Ground-state bootstrap of a Kerr oscillator with one-photon driving

A bosonic mode a has, with no cut-off on the number of quanta,
  H = 0.25a†³a³ + 0.5a†²a² − 6a†a − 0.25(a† + a).
Bound its lowest eigenvalue E₀ on both sides.

Bounds, including derived ones, are rounded outwards (lower ones down, upper ones up). Widths, growth factors and percentages come from the printed numbers.

Means are taken in a ground state, averaged over complex conjugation, so they are real. The equation of motion is
  [a, H] = 0.75a†²a³ + a†a² − 6a − 0.25
For y(m, n) = ⟨a†ᵐaⁿ⟩, stationarity is the recursion
  0.75(m − n) y(m + 2, n + 2) + 0.25(m − n)(3m + 3n + 1) y(m + 1, n + 1) + 0.25(m − n)(m² + mn + n² − m − n − 24) y(m, n) + 0.25n y(m, n − 1) − 0.25m y(m − 1, n) = 0
Some of its first cases, as ⟨[O, H]⟩ = 0, are
  O = a: 0.75⟨a†²a³⟩ + ⟨a†a²⟩ − 6⟨a⟩ − 0.25 = 0
  O = a²: 1.5⟨a†²a⁴⟩ + 3.5⟨a†a³⟩ − 11⟨a²⟩ − 0.5⟨a⟩ = 0
  O = a†a²: 0.75⟨a†³a⁴⟩ + 2.5⟨a†²a³⟩ − 5⟨a†a²⟩ + 0.25⟨a²⟩ − 0.5⟨a†a⟩ = 0
  O = a³: 2.25⟨a†²a⁵⟩ + 7.5⟨a†a⁴⟩ − 13.5⟨a³⟩ − 0.75⟨a²⟩ = 0
No operator lowers the ground energy, so ⟨O†[H, O]⟩ ≥ 0:
  O = a: −0.75⟨a†³a³⟩ − ⟨a†²a²⟩ + 6⟨a†a⟩ + 0.25⟨a⟩ ≥ 0
  O = a†: 0.75⟨a†³a³⟩ + 3.25⟨a†²a²⟩ − 4⟨a†a⟩ − 0.25⟨a⟩ − 6 ≥ 0
  O = a†a: 0.25⟨a⟩ ≥ 0
  O = a²: −1.5⟨a†⁴a⁴⟩ − 3.5⟨a†³a³⟩ + 11⟨a†²a²⟩ + 0.5⟨a†a²⟩ ≥ 0
  O = a†²: 1.5⟨a†⁴a⁴⟩ + 15.5⟨a†³a³⟩ + 28⟨a†²a²⟩ − 0.5⟨a†a²⟩ − 23⟨a†a⟩ − ⟨a⟩ − 22 ≥ 0

For a short certificate, H equals −14 + v†Gv, where the positive pivots of G's Gaussian elimination show that it is a sum of squares:
  v = (a†a², a†a, a, 1), G = [0.25, 0, −0.4975, −0.185; 0, 1.245, 0.185, −4.134; −0.4975, 0.185, 1.023, −0.25; −0.185, −4.134, −0.25, 14], pivots ≈ 0.25, 1.2, 0.0055, 0.13
So E₀ ≥ −14. With squares only, the optimum has ⟨(a†a − 3)(a†a − 4)⟩ = −0.066, which no whole number of quanta allows. Imposing (a†a − 2)(a†a − 3) ≥ 0, (a†a − 3)(a†a − 4) ≥ 0 and (a†a − 4)(a†a − 5) ≥ 0, chosen near the mean number of quanta that diagonalization gives, closes 22% of its distance from the best upper bound found below.

By themselves, squares O†O with O above degree 3 add nothing, since their leading terms can't cancel. They count in the rows that impose both ⟨O†O⟩ ≥ 0 and ⟨O†[H, O]⟩ ≥ 0, which do not use the products. The table has the least and greatest ⟨H⟩ that the constraints allow, for all O up to a degree, from exactly checked semidefinite duals. The width between them is relative to 4.85, the best upper bound's gain over the best coherent state, whose energy is about −8.873.

constraints | free moments | lower | upper | width | seconds
squares only | 15 | −13.7680 | none | — | 0.02
squares and such products | 15 | −13.7571 | none | — | 0.04
both, degree 3 | 17 | −13.768 | −13.22 | 0.11 | 0.07
both, degree 4 | 22 | −13.768 | −13.42 | 0.072 | 0.1
both, degree 5 | 27 | −13.71802087 | −13.71802086 | 2.1×10⁻⁹ | 0.2

A trial state with 70 oscillator states gives E₀ ≤ −13.71802086. With constraints left out at degree 4, each bound's distance from the opposite end of the best interval, [−13.71802087, −13.71802086], grows by the factor in brackets:

restriction | lower | upper
O above degree 3 only annihilates | −13.768 (×1.0) | −13.24 (×1.6)
O above degree 3 has at most one creation operator | −13.768 (×1.0) | −13.27 (×1.5)
⟨O†[H, O]⟩ ≥ 0 only to degree 3, stationarity kept | −13.768 (×1.0) | −13.28 (×1.5)
⟨O†O⟩ only to degree 3 | −13.768 (×1.0) | −13.34 (×1.3)

With ⟨H⟩ at most the trial state's energy, the constraints bound other means, beside uncertified values.

mean of | certified at degree 4 | an optimum with squares only
a†a | [3.05, 3.30] | 3.18
a†²a² | [6.3, 7.7] | 7.01
a† + a | [1.40, 1.91] | 1.49
a†² + a² | [0.43, 0.72] | 0.41

The best coherent state, rounded to a = 1.5, gives E₀ ≤ −8.871. On the Fock states |2⟩, |3⟩, |4⟩, |5⟩,
  H = [−11, −0.25√3, 0, 0; −0.25√3, −13.5, −0.5, 0; 0, −0.5, −12, −0.25√5; 0, 0, −0.25√5, −5],
and the vector (0.16, 1, 0.3, 0.02) gives E₀ ≤ −13.71762. The ratio ⟨a†²a²⟩/⟨a†a⟩² is in [0.57, 0.83], so the number distribution is narrower than Poisson's.